A parabolic quantum dot with Rashba coupling in a magnetic field

An electron in the continuum plane has H = ½π² + ½r² + ½(σ_xπ_y − σ_yπ_x) + ½σ_z, with π = p + 0.75(−y, x) for a field B = 1.5, Pauli matrices σ and ħ = m = e = 1. Enclose E, the lowest level with J = L_z + σ_z/2 = −3/2.

Bounds, including intermediate ones, are rounded outwards (lower ones down, upper ones up). Relative gaps and percentages come from the printed numbers.

The Fock–Darwin frequencies are Ω = √(1 + 0.5625) = 1.25 and Ω ± B/2 = 2 and 0.5. With n₊ and n₋ circular quanta, L_z = n₊ − n₋ and the energy is 1.25 + 2n₊ + ½n₋ + ½σ_z. The coupling raises n₊ while turning ↑ to ↓, with the squared element (0.5·2)²(n₊ + 1)/1.25 = 0.8(n₊ + 1), and raises n₋ while turning ↓ to ↑, with 0.05(n₋ + 1). The sector is a chain with energies aᵢ and bonds bᵢ from i to i + 1:
i | n₊, n₋, spin | aᵢ | bᵢ²
0 | 0, 1, ↓ | 1.25 | 0.1
1 | 0, 2, ↑ | 2.75 | 0.8
2 | 1, 2, ↓ | 3.75 | 0.15
3 | 1, 3, ↑ | 5.25 | 1.6
4 | 2, 3, ↓ | 6.25 | 0.2
5 | 2, 4, ↑ | 7.75 | 2.4
6 | 3, 4, ↓ | 8.75 | 0.25
7 | 3, 5, ↑ | 10.25 | 3.2

Read as a gauge field, the coupling costs 0.25, and the diamagnetic inequality gives H ≥ 1 − 0.25 − 0.5 = 0.25. Completing a square on each mode instead leaves 1.25 + 0.5 − 0.4 for ↑ and 1.25 − 0.5 − 0.1 for ↓, so H ≥ 0.65.

Cutting the chain gives upper bounds. For lower bounds, Cauchy–Schwarz trades each bond b of the tail for shifts −w and −b²/w of its two sites. If the tail then stays above ε, there are at most as many levels below ε as negative pivots dᵢ = aᵢ − ε − bᵢ²/dᵢ₊₁.

Keep 3 sites, with w alternating between 0.04 and 0.32 from b₂ on. Site 3 becomes 5.25 − 0.32 − 0.15/0.04 ≥ 1.18000, and site 4 becomes 6.25 − 0.04 − 1.6/0.32 ≥ 1.21000. Every two sites these rise by 1.3 and 0. At ε = 1.17088:
  d₂ = 2.57912 − 0.04 ≈ 2.5391
  d₁ = 1.57912 − 0.8/2.5391 ≈ 1.26405
  d₀ = 0.07912 − 0.1/1.26405 ≈ 0.0000092
With no negative pivots, E ≥ 1.17088. The plain cut at ε = 1.17118 has
  d₂ = 2.57882
  d₁ = 1.57882 − 0.8/2.57882 ≈ 1.268601
  d₀ = 0.07882 − 0.1/1.268601 ≈ −0.0000070
With one negative pivot, E ≤ 1.17118.

Keep 6 sites, with w alternating between 0.32 and 0.029 from b₅ on. Site 6 becomes 8.75 − 0.029 − 2.4/0.32 ≥ 1.2210000000, and site 7 becomes 10.25 − 0.32 − 0.25/0.029 ≥ 1.3093103448. Every two sites these rise by 0 and 0.78. At ε = 1.1708895461:
  d₅ = 6.5791104539 − 0.32 ≈ 6.2591105
  d₄ = 5.0791104539 − 0.2/6.2591105 ≈ 5.047157032
  d₃ = 4.0791104539 − 1.6/5.047157032 ≈ 3.7621003054
  d₂ = 2.5791104539 − 0.15/3.7621003054 ≈ 2.53923910869
  d₁ = 1.5791104539 − 0.8/2.53923910869 ≈ 1.264055444995
  d₀ = 0.0791104539 − 0.1/1.264055444995 ≈ 0.0000000000066
With no negative pivots, E ≥ 1.1708895461. The plain cut at ε = 1.1708895537 has
  d₅ = 6.5791104463
  d₄ = 5.0791104463 − 0.2/6.57911 ≈ 5.0487112
  d₃ = 4.0791104463 − 1.6/5.0487112 ≈ 3.762197885
  d₂ = 2.5791104463 − 0.15/3.762197885 ≈ 2.5392401352
  d₁ = 1.5791104463 − 0.8/2.5392401352 ≈ 1.26405556476
  d₀ = 0.0791104463 − 0.1/1.26405556476 ≈ −0.000000000098
With one negative pivot, E ≤ 1.1708895537.

In exact arithmetic, with gaps relative to the oscillator energy 1.25:
sites | first w | lower | upper | relative gap | seconds
1 | 0.08 | 1.169 | 1.251 | 0.066 | 0.03
2 | 0.32 | 1.170 | 1.187 | 0.014 | 0.03
3 | 0.04 | 1.17088 | 1.17118 | 2.4e-4 | 0.04
4 | 0.32 | 1.170889 | 1.170912 | 1.8e-5 | 0.04
5 | 0.032 | 1.17088954 | 1.17088970 | 1.3e-7 | 0.04
6 | 0.32 | 1.1708895461 | 1.1708895537 | 6.1e-9 | 0.04

The eigenstate's weights on sites 0 to 5 are about 0.9342, 0.0584, 0.0073, 7.7e-5, 4.8e-6 and 2.5e-8 (uncertified). They give ⟨σ_z⟩ ≈ −0.883. Second-order perturbation theory from site 0 gives 1.25 − 0.1/1.5 ≈ 1.1833, which is above the best upper bound by 0.99% of 1.25.

The lowest level at six values of J:
J | without the coupling | lower | upper
3/2 | 3.75 | 2.88420 | 2.88421
1/2 | 1.75 | 1.22040 | 1.22041
−1/2 | 0.75 | 0.70910 | 0.70911
−3/2 | 1.25 | 1.17088 | 1.17089
−5/2 | 1.75 | 1.63487 | 1.63488
−7/2 | 2.25 | 2.10071 | 2.10072
Of these, J = −1/2 is the lowest. Any other J has n₊ ≥ 2 or n₋ ≥ 4, so its quanta carry at least 2. Completing squares with a share 0.3 of that energy absorbs the coupling, and leaves at least 1.25 + 0.7·2 + min(0.5 − 0.4/0.3, −0.5 − 0.1/0.3) ≥ 1.816, so J = −1/2 is the ground state.